How much charge puts FeH²⁶⁺'s 1sσ level at −312.5?

An electron in ℝ³ has H = −½Δ − λ(26/r_A + 1/r_B) in atomic units, with A and B fixed 0.08 apart. 1sσ is the lowest level with axial angular momentum 0. We enclose the coupling λ at which its energy is −312.5.

Bounds are rounded outwards (lower ones down, upper ones up), and the denominator ⟨P·WP⟩ is rounded down. Gaps come from the printed bounds.

Put ξ = (r_A+r_B)/0.08, η = (r_B−r_A)/0.08 and ψ = e^(−ξ)P(ξ,η). Times 2r_Ar_B, the equation becomes LP = λWP, with W = 2.16ξ + 2η ≥ 0.16 and
LP = −(ξ²−1)(P_ξξ − 2P_ξ) − 2ξ(P_ξ − P) − (1−η²)(P_ηη − P) + 2ηP_η.
L is symmetric for the weight e^(−2ξ), under which ξ and η are independent, with ⟨ξ⟩ = 3/2, ⟨ξ²⟩ = 5/2, ⟨η²⟩ = 1/3, ⟨η⁴⟩ = 1/5, ⟨η⁶⟩ = 1/7, ⟨η⁸⟩ = 1/9 and ⟨η¹⁰⟩ = 1/11.

λ is the lowest eigenvalue of this problem, and Temple's bound needs a floor ρ under the second. The values of 1/λ are the eigenvalues of the attraction relative to −½Δ + 312.5. For one charge Z they are (1/25)Z times 1 (once), 1/2, 1/3, …, from hydrogen's levels at m = 0. By Weyl's inequality, the sum's second is at most A's second plus B's first. So 1/λ₂ ≤ (26/25)(1/2) + (1/25)(1), and ρ = 25/14 will do. Adding the two top ones already gives λ ≥ 25/27.

L acts as
L(1) = 1 + 2ξ − η²,
L(η) = 3η + 2ξη − η³,
L(η²) = −2 + 7η² + 2ξη² − η⁴,
L(η³) = −6η + 13η³ + 2ξη³ − η⁵,
so P = 22 + 21η + 11η² + 3η³ has LP = 44ξ + 45η + 42ξη + 55η² + 22ξη² + 18η³ + 6ξη³ − 11η⁴ − 3η⁵ and WP = 47.52ξ + 44η + 45.36ξη + 42η² + 23.76ξη² + 22η³ + 6.48ξη³ + 6η⁴.
Then ⟨P·LP⟩/⟨P·WP⟩ ≈ 3403.019/3603.838, the mean, is between 0.94427 and 0.94428, so λ ≤ 0.94428. The residual f = LP − 0.94WP is
−0.6688ξ + 3.64η − 0.6384ξη + 15.52η² − 0.3344ξη² − 2.68η³ − 0.0912ξη³ − 16.64η⁴ − 3η⁵.
Averaged over η, f² is about 6.178 − 3.274ξ + 0.7791ξ², and its exact coefficients give ⟨f²⟩ ≤ 3.22. The variance is at most ⟨f²/W⟩/⟨P·WP⟩, and W ≥ 0.16 puts that under 3.22/(0.16×3603.838) ≤ 0.00559. Temple's bound, mean − variance/(ρ − mean), is λ ≥ 0.94427 − 0.00559/(25/14 − 0.94428) ≥ 0.9376.

Goerisch's device recovers what W ≥ 0.16 wastes: for any polynomial w, ⟨f²/W⟩ ≤ 2⟨fw⟩ − ⟨Ww²⟩ + ⟨(f−Ww)²⟩/0.16. From 20.2 at w = 0, the best w of degrees (0,1) in ξ and η gives 18.8 (λ ≥ 0.93807), (1,2) gives 17.0 (λ ≥ 0.93866), (1,4) gives 2.23 (λ ≥ 0.94353), (2,6) gives 1.52 (λ ≥ 0.94376) and (4,8) gives 1.29 (λ ≥ 0.94384).

At w = 0, dropping any term but the 22 from 22 + 21η + 11η² + 3η³ leaves only λ ≤ 1.11 without 21η, only λ ≤ 0.969 without 11η² and [0.828, 0.947] without 3η³.

Lehmann's method maximizes Temple's bound over all P of given degrees in ξ and η, still with ρ = 25/14. The small w has the same degrees as P, and the large w, which the gap refers to, one more in ξ and two more in η. Each row raises whichever degree turns out to help more.
degrees | λ ≥ (small w) | λ ≥ (large w) | λ ≤ | gap/λ | time
(0,0) | none | 0.441 | 1.132 | 73% | 2 ms
(0,1) | 0.556 | 0.910 | 0.964 | 5.7% | 5 ms
(0,2) | 0.9118 | 0.9402 | 0.9452 | 0.53% | 6 ms
(0,3) | 0.94179 | 0.94386 | 0.94423 | 0.039% | 10 ms
(0,4) | 0.943541 | 0.944108 | 0.944200 | 0.0097% | 20 ms
(1,4) | 0.944107 | 0.944167 | 0.944184 | 0.0018% | 50 ms
(2,4) | 0.9441573 | 0.9441760 | 0.9441832 | 0.00076% | 80 ms
(2,5) | 0.9441741 | 0.9441808 | 0.9441828 | 0.00021% | 0.1 s
(3,5) | 0.94418099 | 0.94418228 | 0.94418275 | 5.0×10⁻⁵% | 0.2 s

By scaling, charges 26 and 1 at the distance 0.08λ have the energy (−312.5)/λ². By the virial theorem, distance times energy falls as they part, so FeH²⁶⁺ at 0.08 has 1sσ below (−312.5)/0.944183 ≤ −330.9.